Three-photon Rabi model with a Kerr term: third level of a sector

A doublet (σz = ±1, σ₊ = σ₋† = |↑⟩⟨↓|) couples to an untruncated oscillator a. In units of a's quantum,
H = a†a + 0.1σz + 0.05a†²a² + 0.05(a³ + a†³)(σ₊ + σ₋).
Enclose the third-lowest eigenvalue E among the states that H connects to |1,↓⟩ (one quantum).

Bounds are rounded outwards (lower ones down, upper ones up). Gaps and percentage errors come from the printed numbers.

a³σ₊ annihilates |1,↓⟩, and a†³σ₊ and a†³σ₋ alternately generate |1,↓⟩, |4,↑⟩, |7,↓⟩, |10,↑⟩, |13,↓⟩, …. In this chain d(n) = ⟨n|H|n⟩ and β(n) = ⟨n−1|H|n⟩², counting sites from 0.
|6j+1,↓⟩: d(2j) = (6j+1) − 0.1 + 0.05(6j+1)(6j) = 1.8j² + 6.3j + 0.9, β(2j) = 0.0025(6j+1)(6j)(6j−1).
|6j+4,↑⟩: d(2j+1) = (6j+4) + 0.1 + 0.05(6j+4)(6j+3) = 1.8j² + 8.1j + 4.7, β(2j+1) = 0.0025(6j+4)(6j+3)(6j+2).
Thus d = 0.9, 4.7, 9, 14.6, 20.7, 28.1, 36, 45.2, … and β = 0, 0.06, 0.525, 1.8, 4.29, 8.4, 14.535, 23.1, ….

For any weight q > 0, a link can lower the energy by at most qψ(n)² + (β/q)ψ(n−1)², by a completed square. So H ≥ diag R, with R(n) = d(n) − q(n) − β(n+1)/q(n+1) and q(0) = 0. For the tail, q(2j) = 0.05(6j+1)(6j) and q(2j+1) = 0.05(6j+4)(6j+3) give
R(2j) = 1.8j² + 6.3j + 0.9 − 0.05(6j+1)(6j) − 0.05(6j+2) = 5.7j + 0.8,
R(2j+1) = 1.8j² + 8.1j + 4.7 − 0.05(6j+4)(6j+3) − 0.05(6j+5) = 5.7j + 3.85.
Beyond site 5, R(n) ≥ R(6) = 17.9 ≥ x = 8.796, so there the pivots of H − x, eliminated inwards by p(n) = d(n) − x − β(n+1)/p(n+1), are at least q(n). From q(6) = 17.1, rounding down:
p(5): 19.304 − 14.535/17.1 → 18.454
p(4): 11.904 − 8.4/18.454 → 11.448
p(3): 5.804 − 4.29/11.448 → 5.429
p(2): 0.204 − 1.8/5.429 → −0.128
p(1): −4.096 + 0.525/0.128 → 0.005
p(0): −7.896 − 0.06/0.005 → −19.896
With two negative pivots, Sylvester's law of inertia allows at most two levels below x, so E ≥ 8.796.

Cutting the chain after site 5 can only raise each level (Ritz). At x = 8.798, rounding up:
p(5): 19.302 → 19.302
p(4): 11.902 − 8.4/19.302 → 11.467
p(3): 5.802 − 4.29/11.467 → 5.428
p(2): 0.202 − 1.8/5.428 → −0.129
p(1): −4.098 + 0.525/0.129 → −0.028
p(0): −7.898 + 0.06/0.028 → −5.755
Three are negative, so E < 8.798.

Likewise, with more digits and enough sites to converge, for levels 1 to 4:
level | uncoupled | lower | upper
1 | 0.9 | 0.8840 | 0.8841
2 | 4.7 | 4.5919 | 4.5920
3 | 9 | 8.7968 | 8.7969
4 | 14.6 | 14.2152 | 14.2153
Levels 1 and 2 stay at least 3.70 apart.

Levels 2 to 4 have the mean spacing D ≈ 4.81. Each row is a separate certificate, whose pivots keep more digits than the worked ones.
last site kept | lower (pivots) | upper (chain cut there) | gap/D | time
2 | 8.73 | 9.12 | 0.081 | 4 ms
3 | 8.786 | 8.817 | 0.0064 | 5 ms
4 | 8.7963 | 8.7976 | 2.7e-4 | 5 ms
5 | 8.796801 | 8.796838 | 7.7e-6 | 5 ms
6 | 8.79681424 | 8.79681514 | 1.9e-7 | 6 ms
7 | 8.796814561 | 8.796814581 | 4.2e-9 | 7 ms

The uncertified eigenvector's largest weights are 91.4% on |7,↓⟩, 5.6% on |10,↑⟩ and 2.9% on |4,↑⟩, with ⟨a†a⟩ ≈ 7.09 and ⟨σz⟩ ≈ −0.831. Second-order perturbation theory about site 2 gives 9 + 0.525/4.3 − 1.8/5.6 ≈ 8.80066, which is too high by 0.080% of D.